Closed-form bounds for a C₂₃H₁₇ radical with four hexagons in the Hubbard model

The molecule is C₂₃H₁₇, with the SMILES [CH2]C=C1C=CC2=C3C(=CC=C2C=CC2=CC=CC=C2)C=CC=C13. Its 23 carbons, numbered in that order, have one π orbital each, and the 26 bonds are 1–2–…–19, 20–21–22–23, 3–23, 6–11, 7–23, 8–20 and 14–19. The Hamiltonian is H = −t Σ hᵢⱼ + U Σ nᵢ↑nᵢ↓, where hᵢⱼ = Σσ (c†ᵢσ cⱼσ + h.c.) hops along a bond. Here t = 1 and U = 2.4, so energies are in units of t.

We bracket E₀, the lowest energy of this finite lattice model with 23 π electrons, from the bond graph and its spectrum. Working figures are rounded, while bounds come from interval arithmetic.

Bounds are rounded outwards (lower ones down, upper ones up), and working figures to the nearest. Gaps and percentages come from the printed bounds, and a percentage after “at least” is rounded down.

The graph is bipartite, with the 12 atoms 1, 3, 5, 7, 9, 11, 13, 15, 17, 19, 20 and 22 on one sublattice and 11 on the other, so by Lieb's theorem the ground state has spin 1/2. Its adjacency matrix A has one zero eigenvalue, and the others are ±x, where y = x² solves y¹¹ − 26y¹⁰ + 289y⁹ − … − 315 = 0. So x = 2.5114, 2.1599, 1.9497, 1.8155, 1.4378, 1.2977, 1.1169, 1 (twice), 0.7794 and 0.5691. Dropping the repulsion gives E₀ ≥ −2Σx ≥ −31.275.

At half filling the repulsion equals 1.2Σ(nᵢ − 1)². Shared equally among each atom's bonds, it leaves 26 dimers, whose lowest states are singlets at w/2 − √(w²/4 + 4), with w the mean of 2.4/degree over the two ends.

degrees | bonds | w | energy ≥
1 and 2 | 1 | 9/5 | −1.2932
2 and 2 | 9 | 6/5 | −1.4881
2 and 3 | 11 | 1 | −1.5616
3 and 3 | 5 | 4/5 | −1.6397

These add up to −40.0622, worse than dropping the repulsion. Give each atom all of its repulsion and half of each hop. Its d neighbours act as one orbital with hopping √d/2, so that star's lowest energy is 0.6 − √(0.36 + d). With one of degree 1, 15 of degree 2 and seven of degree 3, E₀ ≥ −0.5662 − 15×0.9363 − 7×1.2331 = −23.2424.

Langer and Mattis's bound splits H − 13.8 by spin, into two copies of Tσ + 0.6Σsᵢ(nᵢσ − ½), where Tσ is one spin's hopping and sᵢ = 2nᵢ,−σ − 1 = ±1 is conserved. With s the diagonal matrix of those signs, each is at least −½tr√(A² + 0.36 − 0.6(As + sA)). Changing sign on one sublattice reverses only the last term, so by concavity it can be dropped:
E₀ ≥ 13.8 − tr√(A² + 0.36) ≈ 13.8 − 2(2.5821 + 2.2417 + 2.0399 + 1.9121 + 1.5580 + 1.4297 + 1.2679 + 2×1.1662 + 0.9836 + 0.8270) − 0.6 = −21.1488, and the certified bound is E₀ ≥ −21.149.

For upper bounds, let the two spins fill the negative levels of −A with opposite staggered potentials ±Δ. At Δ = 0.4, with ω = √(x² + Δ²), each eigenvalue ±x contributes −x²/ω to the hopping energy and Δ/ω to the total staggered moment.

x | eigenvalues | ω | x²/ω | Δ/ω
2.5114 | 2 | 2.543 | 2.480 | 0.157
2.1599 | 2 | 2.197 | 2.123 | 0.182
1.9497 | 2 | 1.990 | 1.910 | 0.201
1.8155 | 2 | 1.859 | 1.773 | 0.215
1.4378 | 2 | 1.492 | 1.386 | 0.268
1.2977 | 2 | 1.358 | 1.240 | 0.295
1.1169 | 2 | 1.186 | 1.052 | 0.337
1.0000 | 4 | 1.077 | 0.929 | 0.371
0.7794 | 2 | 0.876 | 0.693 | 0.457
0.5691 | 2 | 0.696 | 0.465 | 0.575
0.0000 | 1 | 0.400 | 0.000 | 1.000

The hopping energy is −29.960, and the moment per atom is m = 0.3417. Each atom's double occupancy is (1 − mᵢ²)/4, and uneven moments only lower the total, so this spin-density wave's repulsion is at most 13.8(1 − m²) ≈ 12.189, and E₀ ≤ −17.770. A self-consistent unrestricted determinant reaches −17.826, with |n↑ − n↓| = 0.62 (1), 0.48 (13), 0.45 (2), 0.44 (12), 0.42 (9), 0.40 (5, 20, 22), 0.38 (4, 10), 0.35 (3), 0.34 (11, 15, 19), 0.33 (21), 0.32 (17), 0.29 (6, 16, 18), 0.27 (23), 0.26 (8, 14) and 0.24 (7) on the atoms in brackets.

A product of singlets puts the six-electron ground state on the hexagons {3, 4, 5, 6, 7, 23} and {14, 15, 16, 17, 18, 19} (at most −4.9928 each) and the two-electron one on 1–2, 8–20, 10–11, 12–13 and 21–22 (1.2 − √5.44 = −1.1324 each), and leaves one electron on atom 9. The other nine bonds average to zero, so E₀ ≤ −15.647.

With the unrestricted determinant, −21.149 ≤ E₀ ≤ −17.826, a gap of 19% of that state's binding energy from separate atoms. A matrix-product state of bond dimension 200 reaches −19.756, so at least 58% of that gap is on the upper side. Redoing the closed-form constructions at other U gives:

U | E₀ ≥ | ≤ spin-density wave | ≤ product of singlets | gap to the best of these
0.5 | −28.670 | −28.405 | −23.378 | 0.93%
1 | −26.348 | −25.542 | −21.009 | 3.2%
2 | −22.460 | −19.883 | −16.999 | 13%
4 | −16.966 | −11.965 | −11.479 | 42%
8 | −10.969 | −6.353 | −6.456 | 70%
16 | −6.165 | −3.231 | −3.351 | 84%